Rydberg blockade on a king's graph with vacancies (9 atoms), at detuning Δ = 4

9 atoms sit on a square grid of spacing 1 (dots are empty):
  .  1  2  .
  .  .  .  3
  4  5  6  7
  .  8  9  .
A radius of 1.6 blockades 14 pairs: 1–2, 2–3, 3–6, 3–7, 4–5, 4–8, 5–6, 5–8, 5–9, 6–7, 6–8, 6–9, 7–9, 8–9. No such pair may be doubly excited. In units of half the Rabi frequency, H = −Σ σˣᵢ − Δk on the allowed configurations, where k counts excited atoms and Δ = 4. Bound the lowest energy E₀.

Bounds, including those on Hψ/ψ, ⟨k⟩ and the cliques' levels, are rounded outwards (lower ones down, upper ones up). Widths come from the printed bounds.

Keeping the blockade only inside the cliques {1,2}, {3,7}, {4}, {5,6,8,9} enlarges the space, which can only lower the energy. Each clique is then a superatom whose drive grows as √size, with lowest level −(4 + √(16 + 4×4))/2 > −4.829, −(4 + √(16 + 4×2))/2 > −4.45 and −(4 + √(16 + 4×1))/2 > −4.237, so E₀ ≥ −4.829 − 2×4.45 − 4.237 = −17.966.

Off-diagonal elements are ≤ 0, so E₀ ≥ min Hψ/ψ for any ψ > 0 (Barta). The N(k) configurations with k excitations leave at most F(k) atoms free to be excited. Take ψ = 1.9ᵏ. Then Hψ/ψ (last column) is lowest for an excited set that leaves the most free:
k | N | such a set | its free atoms | F | −k/1.9 − 4k − 1.9F ≥
0 | 1 | {} | {1…9} | 9 | −17.1
1 | 9 | {1} | {3…9} | 7 | −17.83
2 | 22 | {1,3} | {4,5,8,9} | 4 | −16.66
3 | 15 | {1,3,4} | {9} | 1 | −15.48
4 | 1 | {1,3,4,9} | {} | 0 | −18.11
So this ψ gives E₀ ≥ −18.11. From above, ψ = 14ᵏ weights the rows by N×196ᵏ, mostly k = 3 (7.1%) and k = 4 (92.8%). The unrounded weights give ⟨k⟩ ≥ 3.9278, so E₀ ≤ −(4 + 2/14)⟨k⟩ ≤ −16.27.

Now let ψ be any function of k. Barta gives E₀ ≥ −17.11 if every ratio r(k) = ψ(k+1)/ψ(k) has F(k)r(k) ≤ 17.11 − 4k − k/r(k−1). Rounding each down:
  r(0) = 17.11/9 → 1.901
  r(1) = (17.11 − 4 − 1/1.901)/7 → 1.797
  r(2) = (17.11 − 8 − 2/1.797)/4 → 1.999
  r(3) = (17.11 − 12 − 3/1.999)/1 → 3.609
and finally 17.11 − 16 − 4/3.609 ≈ 0.0017 ≥ 0. This is a tridiagonal eigenproblem with squared off-diagonals (k+1)F(k) = 9, 14, 12, 4. Rayleigh's upper bound replaces F(k) by its mean (k+1)N(k+1)/N(k), giving 9, 2²×22/9 ≈ 9.78, 3²×15/22 ≈ 6.14, 4²×1/15 ≈ 1.07.

Or each excited atom brings its own factor:
atoms | neighbours | factor | true occupation ≈
1 | 1: {2} | 3.63 | 0.95
2 | 2: {1,3} | 0.71 | 0.0002
4 | 4: {5,8} | 3.64 | 0.95
3 | 3: {2,6,7} | 3.63 | 0.95
7 | 7: {3,6,9} | 0.65 | 0.0002
5, 8 | 5: {4,6,8,9} | 0.46 | 0.0002
9 | 9: {5,6,7,8} | 3.63 | 0.95
6 | 6: {3,5,7,8,9} | 0.29 | 0.0002
Of the 48 configurations, none is worse than the first of these three:
  {2,4,6} excited, none free: −12 − 1/0.71 − 1/3.64 − 1/0.29 ≥ −17.132
  {2,5,7} excited, none free: −12 − 1/0.71 − 1/0.46 − 1/0.65 ≥ −17.121
  {1,3,4,9} excited, none free: −16 − 3/3.63 − 1/3.64 ≥ −17.102
So E₀ ≥ −17.132, against −18.11 with one factor.

Barta's and Rayleigh's bounds, each optimized separately, with parameters counted after symmetry and widths relative to the 0.9476 that driving provably gains below −16:
  ψ(k), from the two tridiagonal eigenvalues (4 parameters): [−17.1087, −16.3060], 85%
  a factor per excited atom (8 parameters): [−17.1019, −16.9474], 16%
  × a function of k (11 parameters): [−16.9610, −16.9475], 1.4%
  × a factor per free atom (17 parameters): [−16.94808, −16.94759], 0.052%
  × pair factors at distance 2 in the blockade graph (19 parameters): [−16.94803, −16.94759], 0.046%
  eigenvector (all 48 configurations): [−16.94761, −16.94760]

Eigenvectors also give E₀ ≥ −16.0044 at Δ = 3.75 and −17.8968 at 4.25. By concavity in Δ, the ground state's ⟨k⟩ lies between 4(16.9476 − 16.0044) = 3.7728 and 4(17.8968 − 16.9476) = 3.7968. So a measurement finds the one maximum independent set with probability ≥ ⟨k⟩ − 3 ≥ 0.7728 (numerically 0.80).